Seven quantum particles joined as a network of 13 bonds: bounds from springs

Seven distinguishable particles of mass 1 move in the two-dimensional continuum at zero total momentum. They are bonded along 12, 13, 14, 15, 16, 23, 26, 27, 34, 37, 56, 57, 67, and H = Σpᵢ²/2mᵢ + Σ_bonds v(r), with ħ = 1. Bound the ground-state energy E for v = −1/r and v = r⁶.

Bounds are rounded outwards (lower ones down, upper ones up), and the constants in their formulas in the safe direction. Percentages come from the printed numbers.

If the kinetic energy is at least Σap², with each p conjugate to its bond, then E is at least the sum of the lowest levels e(a) of ap² + v. The naive split divides each particle's 1/2m equally among its bonds. Any springs kr²/2 on the bonds give a split that wastes nothing: if their ground state has ⟨r²⟩ = D on a bond, then a = kD²/2 and p = Σₗ⟨rₗ·r⟩pₗ/⟨r²⟩ (optimized Hall–Post). In the tables D, a and e are rounded down in turn, and sums count each bond of a row. For k = 1 the normal modes' z = ω² solve z⁶ − 26z⁵ + 274z⁴ − 1492z³ + 4402z² − 6616z + 3906 = 0, and are 1.67, 3.11, 4.31, 4.75, 5.60, 6.56, so Σω = ΣD ≈ 12.24.
bonds | naive a | D | a
12 | 1/10 + 1/8 = 9/40 | 0.88081 | 0.38791
13 | 1/10 + 1/8 = 9/40 | 0.87741 | 0.38492
14 | 1/10 + 1/4 = 7/20 | 1.04767 | 0.54880
15 | 1/10 + 1/6 = 4/15 | 0.95548 | 0.45647
16 | 1/10 + 1/8 = 9/40 | 0.88664 | 0.39306
23 | 1/8 + 1/8 = 1/4 | 0.91921 | 0.42247
26 | 1/8 + 1/8 = 1/4 | 0.91432 | 0.41799
27 | 1/8 + 1/8 = 1/4 | 0.90970 | 0.41377
34 | 1/8 + 1/4 = 3/8 | 1.06585 | 0.56801
37 | 1/8 + 1/8 = 1/4 | 0.94182 | 0.44351
56 | 1/6 + 1/8 = 7/24 | 0.95783 | 0.45871
57 | 1/6 + 1/8 = 7/24 | 0.97460 | 0.47492
67 | 1/8 + 1/8 = 1/4 | 0.90754 | 0.41181

For v = −1/r, scaling gives e(a) = −1/a. The best springs obey k ∝ 1/D^(3/2), solved by iteration (0.07 s) and rounded.
bond | naive e | e at k = 1 | tuned k | D | a | e
12 | −4.445 | −2.578 | 1 | 0.9117 | 0.4155 | −2.407
13 | −4.445 | −2.598 | 0.94 | 0.9512 | 0.4252 | −2.352
14 | −2.858 | −1.823 | 0.56 | 1.3406 | 0.5032 | −1.988
15 | −3.750 | −2.191 | 0.81 | 1.0471 | 0.4440 | −2.253
16 | −4.445 | −2.545 | 0.98 | 0.9248 | 0.4190 | −2.387
23 | −4.000 | −2.368 | 0.91 | 0.9718 | 0.4296 | −2.328
26 | −4.000 | −2.393 | 0.95 | 0.9428 | 0.4222 | −2.369
27 | −4.000 | −2.417 | 0.94 | 0.9497 | 0.4239 | −2.360
34 | −2.667 | −1.761 | 0.54 | 1.3743 | 0.5099 | −1.962
37 | −4.000 | −2.255 | 0.85 | 1.0158 | 0.4385 | −2.281
56 | −3.429 | −2.181 | 0.82 | 1.0426 | 0.4456 | −2.245
57 | −3.429 | −2.106 | 0.78 | 1.0750 | 0.4506 | −2.220
67 | −4.000 | −2.429 | 0.93 | 0.9556 | 0.4246 | −2.356
Summing over bonds gives E ≥ −49.468 (naive), −29.645 (k = 1) and −29.508 (tuned k). Parabolas α + 1.74 kr²/2 that touch v lie above it, so envelope theory gives Σα + Σω ≤ −22.110 + 11.172 × √1.74, and E ≤ −7.373. A Gaussian with variances sD has ⟨H⟩ ≤ 2.7930/s − 16.087/√s, so E ≤ −23.164 at s = 0.121. Write it as exp(−ρ²/4s). Any function of this hyperradius ρ sees at most −0.93100∇² − 52.157/ρ in 12 dimensions, the operator that reproduces those terms, so E ≤ −24.148.
Thus −29.508 ≤ E ≤ −24.148. Relative to the best upper bound, the three splits fall short by 105%, 23% and 22%, and the envelope misses by 69%. Tuning the springs closes 2% of the gap left at k = 1.

For v = r⁶, scaling gives e(a) ≥ 2.60938 a^(3/4). The best springs obey k ∝ D², solved by iteration (0.05 s) and rounded.
bond | naive e | e at k = 1 | tuned k | D | a | e
12 | 0.852 | 1.2825 | 0.79 | 0.97153 | 0.37282 | 1.2449
13 | 0.852 | 1.2751 | 0.77 | 0.95622 | 0.35202 | 1.1925
14 | 1.187 | 1.6637 | 0.98 | 1.07668 | 0.56802 | 1.7073
15 | 0.968 | 1.4490 | 0.88 | 1.02481 | 0.46210 | 1.4624
16 | 0.852 | 1.2953 | 0.8 | 0.97373 | 0.37926 | 1.2610
23 | 0.922 | 1.3673 | 0.85 | 1.00073 | 0.42562 | 1.3750
26 | 0.922 | 1.3564 | 0.84 | 1.00231 | 0.42194 | 1.3660
27 | 0.922 | 1.3461 | 0.83 | 0.99291 | 0.40913 | 1.3348
34 | 1.250 | 1.7072 | 1 | 1.08903 | 0.59299 | 1.7632
37 | 0.922 | 1.4181 | 0.87 | 1.01590 | 0.44894 | 1.4311
56 | 1.035 | 1.4544 | 0.89 | 1.02555 | 0.46802 | 1.4765
57 | 1.035 | 1.4928 | 0.91 | 1.03676 | 0.48906 | 1.5260
67 | 0.922 | 1.3414 | 0.82 | 0.98892 | 0.40096 | 1.3148
Summing over bonds gives E ≥ 12.641 (naive), 18.4493 (k = 1) and 18.4555 (tuned k). Parabolas α + 2.67 kr²/2 that touch v lie below it, so envelope theory gives Σα + Σω ≥ −6.211 + 11.396 × √2.67, and E ≥ 12.410. A Gaussian with variances sD has ⟨H⟩ ≤ 2.8492/s + 649.32 s³, so E ≤ 19.426 at s = 0.196. Functions of its hyperradius see at most −0.94974∇² + 0.24157 ρ⁶ in 12 dimensions, so E ≤ 19.099.
Thus 18.4555 ≤ E ≤ 19.099. Relative to the best upper bound, the three splits fall short by 34%, 3.4% and 3.4%, and the envelope misses by 35%. Tuning the springs closes under 1% of the gap left at k = 1.